Certified correlations of the spin-½ Heisenberg ladder with columnar dimerization

Each cell n ∈ ℤ has spins aₙ, bₙ, cₙ and dₙ of length ½ (ħ = 1), and

H = Σₙ [aₙ·cₙ + bₙ·dₙ + 0.5 (cₙ·aₙ₊₁ + dₙ·bₙ₊₁) + 0.25 (aₙ·bₙ + cₙ·dₙ)].

Bound the mean of O = cₙ·aₙ₊₁, averaged over n, in every ground state, and then other correlations.

Bounds, including those on probabilities, are rounded outwards (lower ones down, upper ones up). Widths and probabilities come from the printed bounds.

The spectrum of O runs from −0.75 to 0.25. A matrix-product state of bond dimension χ = 48 has energy at most U = −1.5827 per cell. A ground state of H is a trial state for H + tΣₙO, so if that operator's energy is at least L(t), then t⟨O⟩ ≥ L(t) − U.

For t = 1, that operator is the sum of the translates of

K = a₁·c₁ + b₁·d₁ + 1.5 c₁·a₂ + 0.5 d₁·b₂ + 0.2 a₁·b₁ + 0.05 a₂·b₂ + 0.25 c₁·d₁.

The sectors of K begin at −2.1831 for total spin 0, −2.087 for 1, −0.898 for 2 and 1.125 for 3. So ⟨O⟩ ≥ (−2.184 + 1.5827)/1 ≥ −0.602.

For t = −0.5, take

K = a₁·c₁ + b₁·d₁ + 0.5 d₁·b₂ + 0.25 a₁·b₁ + 0.25 c₁·d₁.

The cluster also holds a₂, which this operator leaves free but the sectors count. The sectors of K begin at −1.5843 for total spin 0, −1.5843 for 1, −0.615 for 2 and 0.75 for 3. So ⟨O⟩ ≤ (−1.585 + 1.5827)/(−0.5) ≤ 0.005.

Averaged over translations, any state's density matrix on the consecutive sites a₁, b₁, c₁, d₁, a₂, b₂, c₂, d₂, a₃, b₃, c₃ (written a₁…c₃) has equal marginals on its first and last seven spins. Minimizing the energy over all such matrices, at round values of t picked with hindsight from the optimization below, gives:

t | L(t) | ⟨O⟩
−0.5 | −1.558 | ≤ −0.049
−0.2 | −1.5700 | ≤ −0.063
−0.1 | −1.5798 | ≤ −0.029
0.1 | −1.6119 | ≥ −0.292
0.2 | −1.6357 | ≥ −0.265
0.5 | −1.745 | ≥ −0.325

With t optimized for each side, and shown rounded, the interval closes as follows. Each row rests on separate certificates, which are not printed. Widths are fractions of the operator's spectral range.

best cluster tried of each length, by L(0) | L(0) | best t (lower, upper) | ⟨O⟩ | width | time
a₁…b₂ | −1.652 | 0.74, −0.533 | −0.598 to 0.003 | 60% | 0.07 s
a₁…c₂ | −1.645 | 0.534, −0.517 | −0.502 to 0.002 | 50% | 0.1 s
a₁…d₂ | −1.644 | 0.526, −0.52 | −0.500 to 0.001 | 50% | 0.1 s
a₁…a₃ | −1.618 | 0.336, −0.52 | −0.357 to −0.001 | 36% | 0.3 s
a₁…b₃ | −1.594 | 0.196, −0.2519 | −0.268 to −0.065 | 20% | 1 s
a₁…c₃ | −1.594 | 0.195, −0.249 | −0.265 to −0.065 | 20% | 5 s

Without any U, a₁…c₃ allows −0.75 to 0.25; with U = −0.87499 (χ = 1), −0.75 to 0.25; with U = −1.188 (χ = 2), −0.749 to 0.240; with U = −1.547 (χ = 4), −0.387 to 0.019.

The same method bounds other means. The last two columns, from the density matrix that gives L(0) and from the trial state, are uncertified.

operator | spectral range | proved on a₁…c₃ | width | at L(0) | trial state
aₙ·cₙ | 1 | −0.730 to −0.619 | 11% | −0.687 | −0.700
cₙ·aₙ₊₁ | 1 | −0.265 to −0.065 | 20% | −0.159 | −0.123
aₙ·bₙ | 1 | −0.201 to −0.045 | 16% | −0.122 | −0.121
bₙ·cₙ | 1 | 0.043 to 0.159 | 12% | 0.106 | 0.105
dₙ·aₙ₊₁ | 1 | −0.012 to 0.117 | 13% | 0.057 | 0.045
bₙ·aₙ₊₁ | 1 | −0.130 to 0.012 | 14% | −0.057 | −0.044
aₙ·aₙ₊₁ | 1 | 0.056 to 0.178 | 12% | 0.123 | 0.100
bₙ·cₙ₊₁ | 1 | −0.012 to 0.113 | 13% | 0.054 | 0.042
dₙ·aₙ₊₂ | 1 | −0.090 to 0.128 | 22% | 0.054 | 0.016

These averages over n have consequences. The spins aₙ and cₙ are entangled for at least some n, as −0.619 < −0.25, the limit for separable states, and form a singlet with mean probability 86.9 to 98.0%. The signs of ⟨dₙ·aₙ₊₁⟩, ⟨bₙ·aₙ₊₁⟩, ⟨bₙ·cₙ₊₁⟩ and ⟨dₙ·aₙ₊₂⟩ stay open.